The best order of 6 unequal parallel dipoles in a quartic well

6 classical particles move on the x axis: 1 of kind A (moment q = 1, trap energy 0.25x⁴), 4 of kind B (moment q = 2, trap energy 0.5x⁴) and 1 of kind C (moment q = 9, trap energy 2.25x⁴). A pair at distance r adds qq′/r³. Find the order in the ground state, and enclose its energy E₀.

Bounds, including the cost of other orders, are rounded outwards (lower ones down, upper ones up), and the closest rival's energy down and its slack up. Percentages come from the printed bounds.

In a fixed order each pair energy is convex in x′ − x, so it lies above its tangent at trial positions, a constant force 3qq′/r⁴. The particles then decouple. With G the net force on one from the others, minimizing qx⁴/4 − Gx gives E ≥ E_trial − Σ [qx⁴/4 − Gx + ¾(G⁴/q)^(1/3)] for that whole order. Take ABCBBB at −2.582, −1.792, −0.596, 0.603, 1.438, 2.298. For each later particle, a row gives the distance, the pair energy and the force on that particle.
A₁ | 0.79, 4.05647, 15.404 | 1.986, 1.14896, 1.736 | 3.185, 0.0619, 0.058 | 4.02, 0.03079, 0.023 | 4.88, 0.01721, 0.011
B₂ | 1.196, 10.52153, 26.392 | 2.395, 0.29117, 0.365 | 3.23, 0.1187, 0.11 | 4.09, 0.05846, 0.043
C₃ | 1.199, 10.44275, 26.129 | 2.034, 2.13904, 3.155 | 2.894, 0.74264, 0.77
B₄ | 0.835, 6.87069, 24.685 | 1.695, 0.82139, 1.454
B₅ | 0.86, 6.28875, 21.938
particle | G | qx³ | slack
A₁ | −17.232 | −17.213 | 8.6×10⁻⁶
B₂ | −11.506 | −11.509 | 2.6×10⁻⁷
C₃ | −1.926 | −1.905 | 2.2×10⁻⁵
B₄ | 0.413 | 0.439 | 0.00015
B₅ | 6.035 | 5.947 | 0.00031
B₆ | 24.216 | 24.271 | 4.7×10⁻⁵
The rows' pair energies sum to 5.31533 + 10.98986 + 13.32443 + 7.69208 + 6.28875, and the trap adds 32.69885. The minimum for ABCBBB is therefore in [76.3087, 76.3094].

trial for ABCBBB | lower | upper | gap/E₀
equal spacing 1 from −2.6, matched to the equilibrium | −24 | 85 | 143%
equilibrium rounded to 0.1 | 66.7 | 76.5 | 13%
equilibrium rounded to 0.01 | 76.216 | 76.313 | 0.13%
equilibrium rounded to 0.001 | 76.30877 | 76.30933 | 0.00073%

The closest rival, ABBBCB, taken at −2.607, −1.83, −1.007, −0.181, 1.006, 2.253, has the unbalanced forces −0.001, 0.061, −0.059, 0.043, −0.012, −0.038, so it can't go below its energy less its slack, 76.615 − 0.013 = 76.602. Certifying all 15 orders (up to reflection) at their equilibria, in interval arithmetic, took 0.04 s.
rank | order | spacings | E, at least
1 | ABCBBB | 0.79, 1.20, 1.20, 0.84, 0.86 | 76.30929
2 | ABBBCB | 0.78, 0.82, 0.83, 1.19, 1.25 | 76.615
3 | ABBCBB | 0.78, 0.84, 1.20, 1.19, 0.87 | 76.658
4 | ACBBBB | 1.17, 1.17, 0.82, 0.81, 0.84 | 77.56
5 | BACBBB | 0.74, 1.03, 1.19, 0.83, 0.86 | 78.09
6 | BBACBB | 0.85, 0.72, 1.03, 1.18, 0.86 | 78.63
7 | BBBACB | 0.84, 0.81, 0.71, 1.02, 1.24 | 78.65
8 | BABCBB | 0.73, 0.71, 1.18, 1.18, 0.86 | 79.12
9 | BABBCB | 0.72, 0.70, 0.82, 1.18, 1.24 | 79.29
10 | BBABCB | 0.84, 0.69, 0.69, 1.17, 1.24 | 79.56
11 | ABBBBC | 0.76, 0.80, 0.79, 0.80, 1.14 | 82.95
12 | BBBBAC | 0.82, 0.78, 0.78, 0.68, 0.98 | 85.42
13 | BABBBC | 0.70, 0.67, 0.78, 0.79, 1.14 | 85.99
14 | BBBABC | 0.82, 0.78, 0.67, 0.67, 1.13 | 86.35
15 | BBABBC | 0.82, 0.67, 0.66, 0.79, 1.13 | 86.52
The first equilibrium's energy is at most 76.30930. So 76.30929 ≤ E₀ ≤ 76.30930, and the ground state is ABCBBB. Any inequivalent order costs at least 0.30 more, about 0.39% of E₀.